Extended Bose–Hubbard model on the square tube at filling 1/3

Each site of the infinite square tube (four legs, joined by a ring of rungs at every step) holds any number of bosons, n = b†b. A site has 2 leg bonds and 2 rung bonds.
H = −Σ_leg K_ij − ½ Σ_rung K_ij + 10 Σ_leg n_i n_j + 5 Σ_rung n_i n_j + Σ u_i, with K_ij = b_i†b_j + h.c. and u = 10n(n − 1).
Bound e, the lowest energy per site at mean density ⟨n⟩ = 1/3.

Bounds and percentage ranges are rounded outwards (lower ends down, upper ends up). Gaps and other percentages come from the printed numbers.

Anderson's bound writes H as a sum of overlapping cluster Hamiltonians h, each at least its lowest level. A chemical potential handles the density: replacing u by v = u + 3n shifts e by 1. Each h conserves N = Σ n, so small N can be diagonalized (levels at or near the minimum are rounded down, to certified floors). For the tail of large N, h is bounded by a sum of one-site floors, since ±K_ij ≤ n_i + n_j, and n_i n_j ≥ 0.
A leg bond has h = −K₁₂ + 10n₁n₂ + (1/3)(v₁ + v₂). On |1, 1⟩, |2, 0⟩ (symmetrized) it is [12, −2; −2, 26/3]. For N = 0…2 the lowest levels are 0, −0.0001, 7.73. For whole n the floor is (10/3)n² − (10/3)n ≥ 0 on each end, so h ≥ 0 for all N.
A rung bond has 1/2 times the h of a leg bond.
So e ≥ −1 − 0.0001 − 0.0001 ≥ −1.001.

For the star of bonds around a site, let h be 0.21u + 0.01n at the centre, plus the mean of 0.31u − 0.11n − K + 10n n_centre over its 2 leg neighbours, plus the mean of 0.48u − 0.68n − 0.5K + 5n n_centre over its 2 rung neighbours. For N = 0…6 the lowest levels are 0, −0.8563, −0.77, −0.853, −0.851, 2.146, 5.234. For whole n the floor is 2.1n² − 3.59n ≥ 3n − 4.78 on the centre, 1.55n² − 2.105n ≥ 3n − 4.01 on each of 2 tips and 2.4n² − 2.99n ≥ 3n − 3.59 on each of 2 tips, so h ≥ 3N − 19.98, which is at least 1.02 from N = 7 on. The stars add up to H with u replaced by u − 0.78n, so e ≥ 0.26 − 0.8563 ≥ −0.597.

Trial states bound e from above. The best Gutzwiller product of one-site states that was found has probabilities P(0), P(1), … ≈ 0.339, 0.661, <0.001, … with |⟨b⟩| = 0.49 on 4 of 8 sites, and 0.994, 0.006, <0.001, … with |⟨b⟩| = 0.07 on 4 of 8 sites. From its unrounded amplitudes, on-site energy 0.002, neighbours' interaction 0.055 and hopping −0.109 give e ≤ −0.052. Products of clusters of 2 sites, holding 1/2 of the leg bonds, give −0.084. Matrix-product states of bond dimension 2, 4 and 8 give −0.103, −0.168 and −0.247.

In the table, a cluster's bonds first have equal weights within a class, each with its share of its ends. Then each u, n, K_ij and n_i n_j gets its own weight. The chemical potential is optimized for every entry. Sectors up to the listed N are certified one by one, on symmetric states, which hold the lowest level by Perron–Frobenius. A double star is a bond and every bond that touches it. 'With all neighbours' adds every adjacent site, and all bonds among them. Gaps from the reweighted bounds to −0.247 are relative to T = 0.325, the size of the hopping energy in the matrix-product state.
clusters | sites | N ≤ | states in the largest sector | e ≥ (equal) | e ≥ (reweighted) | gap | seconds
bonds | 2, 2 | 24 | 13 | −1.001 | −1.001 | 232% | 0.1
4-rings | 4, 4 | 5 | 14 | −0.789 | −0.635 | 119% | 0.08
stars | 5 | 6 | 80 | −0.790 | −0.596 | 107% | 0.2
two 4-rings on one bond | 6, 6, 6 | 10 | 1512 | −0.655 | −0.492 | 75% | 2
double stars | 8, 8 | 13 | 14058 | −0.591 | −0.472 | 69% | 11
bonds with all neighbours | 8, 8 | 11 | 8334 | −0.562 | −0.412 | 51% | 5
sections 2 sites long | 8 | 9 | 806 | −0.493 | −0.493 | 76% | 0.2

Once averaged over the lattice's symmetries, a state has the same ⟨n⟩, ⟨u⟩ and ⟨K⟩ throughout each class, and reweighting exploits that. The optimum of the equally weighted bonds with all neighbours has these uncertified averages (leaving out a cluster whose bonds' best weights are nearly 0, where any missing share lies):
part | averages | its best share of the class's u or K
α: 2 sites of degree 4 | ⟨n⟩ = 0.12, ⟨u⟩ = 0.001 | 0.58
β: 2 sites of degree 1 | ⟨n⟩ = 0.88, ⟨u⟩ = 0.001 | 0.08
γ: 4 sites of degree 2 | ⟨n⟩ = 0.50, ⟨u⟩ = 0.002 | 0.34
1 leg bond α–α | ⟨K⟩ = 0.03 | 0.52
2 leg bonds α–β | ⟨K⟩ = 0.53 | 0.35
4 rung bonds α–γ | ⟨K⟩ = 0.05 | 1.00
2 leg bonds γ–γ | ⟨K⟩ = 0.93 | 0.13
After reweighting, ⟨u⟩ = 0.003 on sites, ⟨K⟩ = 0.39 on leg bonds and ⟨K⟩ = 0.22 on rung bonds. Leaving the weights of n, of u or of the bonds unoptimized gives −0.424, −0.415 or −0.482. With all weights free, also making equivalent sites agree on every P(n) up to n = 4 adds nothing visible. Thus −0.412 ≤ e ≤ −0.247, and the Gutzwiller bound is too high by 60% to 111% of T.

With the hopping scaled by s, using reweighted two 4-rings on one bond:
s | e ≥ | Gutzwiller e ≤ | its largest |⟨b⟩|
1/4 | −0.096 | −0.003 | 0.47
1/2 | −0.211 | −0.012 | 0.48
3/4 | −0.343 | −0.028 | 0.48
5/4 | −0.657 | −0.083 | 0.50
3/2 | −0.837 (limited by the tail) | −0.125 | 0.51
2 | −1.229 | −0.244 | 0.55
As e is concave in s, the true hopping energy at s = 1 is at least (−1.229 + 0.247)/1 = −0.982 and at most (−0.247 + 0.096)/0.75 < −0.201.